A moment hierarchy for spins 5/2 on a triangulated polyhedron with 11 vertices

All 11 sites have spin s = 5/2. H = Σ J Sᵢ·Sⱼ over 27 bonds:
J = 1 on the path 1–2–…–11, 1–3, 1–4, 2–4, 2–6, 2–7, 3–5, 3–6, 4–7, 5–7, 5–8, 5–11, 6–9, 6–11, 7–9, 8–10, 8–11, 9–11
It has 3.6×10⁸ states and 12 site symmetries. Enclose its ground-state energy E₀.

Bounds are rounded outwards (lower ones down, upper ones up). Gaps and percentages come from the printed bounds.

Luttinger–Tisza. As a matrix, J + diag(μ) ⪰ 0 for μ = 1.25 on {1,10}, 2.04 on {2,3,4,8,9,11} and 2.94 on {5,6,7}. Then H + ½Σ μSᵢ² is a sum of squares, and E₀ ≥ −½Σ μ s(s+1) = −½(2×1.25×8.75 + 6×2.04×8.75 + 3×2.94×8.75) ≥ −103.075. With s² instead, unentangled states have ⟨H⟩ ≥ −73.625.

Or split H into solvable pieces and their symmetry images, and add up the minima. S(A) sums the spins on the sites A:
  0.5 S₅·S(3,4,8,11) ≥ −0.5×(5/2)×(10 + 1) = −13.75; likewise S₆·S(2,3,9,11) and S₇·S(2,4,8,9)
  0.5 S(1,2,3,4)² ≥ 0; likewise S(8,9,10,11)²
  0.25 S(2,6,7)² ≥ 0.25×(1/2)×(3/2) = 0.1875; likewise S(3,5,6)², S(4,5,7)², S(5,6,11)², S(5,7,8)² and S(6,7,9)²
Pairs in several pieces get their full J: 2×0.5 = 1 on 2–6, 5–6 (and pairs equivalent by symmetry). Subtract the squares' s(s+1) terms, 8.5×8.75 = 74.375. So E₀ ≥ −3×13.75 + 6×0.1875 − 74.375 = −114.5. Luttinger–Tisza's optimum would make 0.25 S(2,6,7)² ≈ 0.15, below its minimum.

From above, couple spins of sizes a and b to c (a ⊗ b → c), step by step. In a coupled state Sᵢ acts as gᵢS(A) (projection theorem), with g = 1 at first. Joining A to B adds the energy K times the product S(A)·S(B), where K = Σ J gᵢgⱼ over the bonds between them:
  Align S(2,5,9) to 15/2: g = 1/3.
  Align S(3,7,11) to 15/2: g = 1/3.
  S₁ with S₄, 5/2 ⊗ 5/2 → 3: product (12 − 8.75 − 8.75)/2 = −2.75, K = 1, energy −2.75; g scales by 1/2 and 1/2.
  S(2,5,9) with S(3,7,11), 15/2 ⊗ 15/2 → 7: product (56 − 63.75 − 63.75)/2 = −35.75, K = 7×1×(1/3)×(1/3) = 7/9, energy −1001/36; g scales by 1/2 and 1/2.
  S(1,4) with S(2,3,5,7,9,11), 3 ⊗ 7 → 4: product (20 − 12 − 56)/2 = −24, K = 6×1×(1/6)×(1/2) = 0.5, energy −12; g scales by (12 − 24)/20 = −3/5 and 8/5.
  S(1…5,7,9,11) with S₆, 4 ⊗ 5/2 → 3/2: product (3.75 − 20 − 8.75)/2 = −12.5, K = 6×1×(4/15) = 1.6, energy −20; g scales by (20 − 12.5)/3.75 = 2 and −1.
  S(1…7,9,11) with S₈, 3/2 ⊗ 5/2 → 1: product (2 − 3.75 − 8.75)/2 = −5.25, K = 4×1×(8/15) = 32/15, energy −11.2; g scales by (3.75 − 5.25)/2 = −3/4 and 7/4.
  S(1…9,11) with S₁₀, 1 ⊗ 5/2 → 3/2: product (3.75 − 2 − 8.75)/2 = −3.5, K = 1×(7/4) + 2×1×(−2/5) = 0.95, energy −3.325.
So E₀ ≤ −2.75 − 1001/36 − 12 − 20 − 11.2 − 3.325 < −77.080, with S = 3/2.

Matrix-product states of spin 1/2 keeping 10, 30, 100 and 300 multiplets (12 s) certify E₀ ≤ −80.571, −84.003, −84.629 and −84.655. From below, minimize ⟨H⟩ over moments that obey ⟨O†O⟩ ≥ 0 for O in a growing span of operators, and two commutator conditions that any ground state meets. Quadratics are Sᵢ·Sⱼ, Sᵢ×Sⱼ and the symmetric traceless tensors SᵢᵃSⱼᵇ (also with i = j). Gaps are relative to the best trial energy, −84.655:
  the identity and the 11 spins, which is Luttinger–Tisza with the best μ (10 moments, <0.1 s): E₀ ≥ −102.785, gap 21%
  + quadratics on the 27 bonds (115 moments, 0.1 s): E₀ ≥ −88.151, gap 4.1%
  + quadratics on 48 pairs within distance 2 (175 moments, 0.2 s): E₀ ≥ −86.804, gap 2.5%
  + quadratics on all 55 pairs (181 moments, 0.2 s): E₀ ≥ −86.476, gap 2.2%
  + ⟨[H, Sᵢ·Sⱼ×Sₖ]⟩ = 0 (181 moments, 0.2 s): E₀ ≥ −86.426, gap 2.1%
  + ⟨[O†, [H, O]]⟩ ≥ 0 (181 moments, 0.7 s): E₀ ≥ −86.252, gap 1.9%
  + Sᵢ(Sⱼ·Sₖ) and Sᵢ·Sⱼ×Sₖ on connected sites (1586 moments, 6 s): E₀ ≥ −85.306, gap 0.77%
So −7.7551 ≤ E₀/11 ≤ −7.6959. Entanglement gains at least −73.625 + 84.655 = 11.03, and the enclosure's width, 0.651, is 5.9% of that.

The quadratics gain 16.309 in reaching −86.476. That bound falls to −88.716 (14% of the gain lost) without Sᵢ·Sⱼ, falls to −100.591 (87% of the gain lost) without Sᵢ×Sⱼ and falls to −86.503 (under 1% of the gain lost) without the tensors.

Uncertified mean ⟨Sᵢ·Sⱼ⟩ in the last relaxation (trial state in brackets), for 52 of the 55 pairs:
  distance 1: −3.49 (−3.62) on 6 pairs like 1–2, −1.55 (−1.37) on 6 pairs like 2–3, −4.05 (−4.01) on 12 pairs like 2–6, −2.16 (−2.20) on 3 pairs like 5–6
  distance 2: 2.16 (2.07) on 6 pairs like 1–5, 4.13 (4.01) on 6 pairs like 2–5, −1.18 (−1.01) on 6 pairs like 2–8
  distance 3: −2.57 (−2.71) on 6 pairs like 1–8
  distance 4: 5.41 (5.43) on 1–10
The pieces' gap of 35% arises as the trial state's unrounded correlations give 0.5 S₅·S(3,4,8,11) ≈ −8.0 against −13.75, 0.5 S(1,2,3,4)² ≈ 2.6 against 0 and 0.25 S(2,6,7)² ≈ 1.4 against 0.1875.

With ⟨H⟩ at most the trial energy, quadratics and commutators certify that in any ground state ⟨Sᵢ·Sⱼ⟩, averaged over the 6 pairs like 2–3, is in [−2.87, 0.31], which leaves its sign open. Likewise S(S+1) ≤ 11.4, so the total spin is at most 5/2.